Exactly solvable pieces for the mixed-spin (1/2, 5/2) Heisenberg model on the two-sublattice simple cubic lattice

Spins 1/2 (A sites) and 5/2 (B sites) sit on the infinite simple cubic lattice. Its 3D cell has two sites (A, B), and B(0,1,0) is B shifted by (0,1,0) cells. Each cell's six bonds are equivalent, with J = 1: A–B, A–B(0,1,0), A–B(0,0,−1), A–B(−1,1,0), A–B(−1,0,−1), A–B(−1,1,−1).
H = Σ J Sᵢ·Sⱼ counts each bond once, with ħ = 1. Bound the ground-state energy per site, e.

Decimal bounds are rounded outwards (lower ones down, upper ones up). Gaps and percentages come from the printed numbers.

Let c be the mean of ⟨S·S⟩ over the bonds. There are 3 bonds per site, so e = 3c. An operator inequality on a small piece, averaged over its symmetry copies, constrains c in any state. Minimizing e under such constraints gives a lower bound. A piece's sites are numbered as listed, and a sum of spins shares its letter with its quantum number.

Single bonds allow −7/4 ≤ c ≤ 5/4 for spins 1/2 and 5/2, so e ≥ −21/4, with the optimum c = −7/4.

Stars.
(a) On the six-arm star {A, B, B(0,1,0), B(0,0,−1), B(−1,1,0), B(−1,0,−1), B(−1,1,−1)}, K = S₂+…+S₇ and T = S₁+K give S₁·K = (1/2)T(T+1) − (1/2)K(K+1) − 3/8, with minimum −8 at (K, T) = (15, 29/2) (next −15/2 at (14, 27/2), then −7 at (13, 25/2)). Its six bonds give 6c ≥ −8, which the last optimum's −21/2 violates.
By (a), e = (1/2)(6c) ≥ −4, now at c = −4/3.

Complete multipartite pieces.
(b) On the square {A, A(1,0,0), B(0,1,0), B(0,0,−1)} (opposite corners first), K = S₁+S₂, L = S₃+S₄ and T = K+L give K·L = (1/2)T(T+1) − (1/2)L(L+1) − (1/2)K(K+1), with minimum −6 at (K, L, T) = (1, 5, 4) (next −5 at (1, 4, 3)). Its four bonds give 4c ≥ −6, which the last optimum's −16/3 satisfies.
They gain nothing, as c = −4/3 still satisfies the one inequality kept for these pieces.

Trial states give upper bounds.
Put B down and A up in every cell. Then 6 of 6 bonds are antiparallel, so c = −5/4 and e ≤ −15/4 = −3.75.
On each antiparallel bond, with i up and j down, now apply exp(−2iθ SˣᵢSʸⱼ), and write s = sin θ, u = cos θ. These gates commute, and a partner of spin S shortens a site's mean spin by u^(2S). Summing 2S over a site's partners gives m = 30 (A) and 6 (B). With g = uᵐ⁻¹, a gated bond's ⟨S·S⟩ is multiplied by gᵢgⱼ + s(gᵢ + gⱼ):
  c = −(5/4)u³⁴ − (5/4)su⁵ − (5/4)su²⁹
At s = 0.06, c ≈ −1.32117 and e ≤ −3.9635.

Each row keeps the pieces above it, except in the last column. Gaps run from the exact fractions above to the −3.9635 of the gated state, relative to its magnitude.
pieces added | inequalities kept for these pieces (the strongest for each left side) | e ≥ | gap | e ≥ from these and single bonds
single bonds | 2 | −5.2500 | 32% | −5.2500
stars | 1 | −4.0000 | 0.92% | −4.0000
complete multipartite pieces | 1 | −4.0000 | 0.92% | −4.5000
The last column also rests on:
  for complete multipartite pieces, e = (3/4)(4c) ≥ −9/2

So −4.0000 ≤ e ≤ −3.9635.